A spin-1 Coulomb problem with Rashba coupling, in a Zeeman field

In effective atomic units, H = ½p² + (S_xp_y − S_yp_x) − 0.2S_z − 1/r, with spin-1 matrices S. Enclose E, the lowest level with J_z = L_z + S_z = 2 and even parity in z, in the 3D continuum.

Bounds, including intermediate ones, are rounded outwards (lower ones down, upper ones up). Gaps and percentages come from the printed numbers.

Without the attraction, H₀ has the lowest band ½p² − √(p_y² + p_x² + 0.2²). At its minimum the spin makes an angle with the field whose cosine is 0.2, and the energy is E₀ = −1²/2 − 0.2²/2 = −0.52.

Absorbing the coupling into a matrix gauge field costs at most (1 + 1)/2, so the diamagnetic inequality gives E ≥ −0.5 − 1 − 0.2 = −1.7. Giving 0.165p² to the attraction puts its lowest level in this sector, n = 2, at −0.125/0.33. Then the band of H₀ − 0.165p² starts at −1²/1.34 − 0.67·0.2²/2 ≥ −0.7597. Together, E ≥ −1.1385. From above, the trial function r e^(−λr) with nℓ, m, spin = 2p, 1, +1 has ⟨H⟩ = 0.5λ² − 0.5λ − 0.2, and λ = 0.5 gives E ≤ −0.325.

To prove E ≥ ε, show that H − ε has no negative eigenvalue. For a share t of the kinetic energy, write H − ε = [t(p² + λ²)/2 − 1/r] + W. The bracket is diagonal in the Sturmians, which are Coulomb functions with the common exponent λ and ⟨1/r⟩ = 1. Its entries are tλn − 1, with n = radial nodes + ℓ + 1, so only the first few are negative. If W ≥ 0, then W ≥ WP(PWP)⁻¹PW for any projector P (Aronszajn), and with P on a few Sturmians that leaves a finite matrix. For one function φ, with w = ⟨s, Wφ⟩ on each Sturmian s, the determinant changes sign, so that one negative eigenvalue is lifted, if ⟨φ, Wφ⟩ + Σw²/(tλn − 1) < 0. Sturmians left out of a table have w = 0.

Take t = 0.26, λ = 1.5 and ε = −0.99. Then the band of H₀ − 0.13p² starts at −1²/1.48 − 0.74·0.2²/2 ≥ −0.69048. That is at least ε + tλ²/2 = −0.6975, so W ≥ 0. For the single Sturmian φ with nℓ, m, spin = 2p, 1, +1,
  Wφ = [2.22/r − 0.135 + (S_xp_y − S_yp_x) − 0.2S_z]φ.
The table has each operator's element between s and φ at λ = 1. By scaling, w is their sum with the weights −0.135/1.5 = −0.09, 1 and −0.2/1.5 ≈ −0.13333, plus 2.22 for s = φ.
s (nℓ, m, spin) | overlap | S_xp_y − S_yp_x | S_z | w | tλn − 1 | w²/(tλn − 1)
2p, 1, +1 | 2 | 0 | 2 | 1.773 | −0.22 | −14.29
3p, 1, +1 | −1 | 0 | −1 | 0.2233 | 0.17 | 0.2933
3d, 2, 0 | 0 | −√2 | 0 | −1.414 | 0.17 | 11.76
The last column and ⟨φ, Wφ⟩ = 1.773 add up to −0.46 < 0. That lifts the bracket's only negative entry, so E ≥ −0.99.

Now P takes all Sturmians with n ≤ N. The upper bound is Rayleigh–Ritz's in the same shells, with its own λ, and both are checked in interval arithmetic.
N | functions | λ | t | lower | upper | gap/binding | seconds, given λ
2 | 1 | 1.4 | 0.28 | −0.99 | −0.32 | 2.1 | 0.009
3 | 3 | 1.4 | 0.25 | −0.927 | −0.62 | 0.97 | 0.009
4 | 7 | 1.4 | 0.217 | −0.868 | −0.794 | 0.23 | 0.01
6 | 19 | 1.4 | 0.2 | −0.8415 | −0.8321 | 0.030 | 0.01
8 | 37 | 1.2 | 0.234 | −0.83748 | −0.83658 | 0.0028 | 0.02
11 | 75 | 1.2 | 0.234 | −0.8371036 | −0.837082 | 6.8e-5 | 0.02
15 | 147 | 1.2 | 0.23 | −0.83709524 | −0.83709510 | 4.4e-7 | 0.03
The binding energy obeys 0.31709510 ≤ E₀ − E ≤ 0.31709524, and relative gaps use its lower end. The earlier lower bounds fall short of the best upper one by 272% (diamagnetic inequality), 95.1% (shared kinetic energy) and 48% (one-function projection).

Perturbation theory from −1/8 adds −0.2 at first order, and −1 (ℓ = 2) at second order. Its total, −1.325, is below the best lower bound by 154% of the binding energy.

Keeping only the lowest angular momenta, at N = 11 and the same λ, with t searched afresh:
max ℓ | its weight in ψ at N = 15 (uncertified) | lower | upper
1 | 0.3600 | −1.00 | −0.32
2 | 0.4114 | −0.928 | −0.63
3 | 0.1742 | −0.863 | −0.811
4 | 0.0368 | −0.848 | −0.8274
5 | 0.0128 | −0.8397 | −0.8346

The best Ritz function's moments (uncertified), with the first trial's in brackets, are ⟨1/r⟩ ≈ 0.445 (0.250), ⟨r⟩ ≈ 2.69 (5.00), ⟨S_xp_y − S_yp_x⟩ ≈ −1.12 (0) and ⟨S_z⟩ ≈ 0.282 (1.00).

Other levels, bounded the same way:
sector | level | lower | upper | level − E ≥ | ≤
J_z = 1, even in z | 1 | −1.16142 | −1.16136 | −0.32433 | −0.32426
J_z = 0, even in z | 1 | −1.23310 | −1.23305 | −0.39601 | −0.39595
J_z = −1, even in z | 1 | −1.02171 | −1.02170 | −0.18462 | −0.18460

The sector's lowest level of H + gS_z is concave in g, and its slope is the mean ⟨S_z⟩. So the chords between lower bounds at ±g and E ≤ −0.83709510 enclose that mean.
g | lower at g | lower at −g | mean ≥ | ≤
0.06 | −0.82175522 | −0.85559470 | 0.255 | 0.309
0.006 | −0.83541785 | −0.83880423 | 0.2795 | 0.2849
0.0006 | −0.83692608 | −0.83726472 | 0.2817 | 0.2827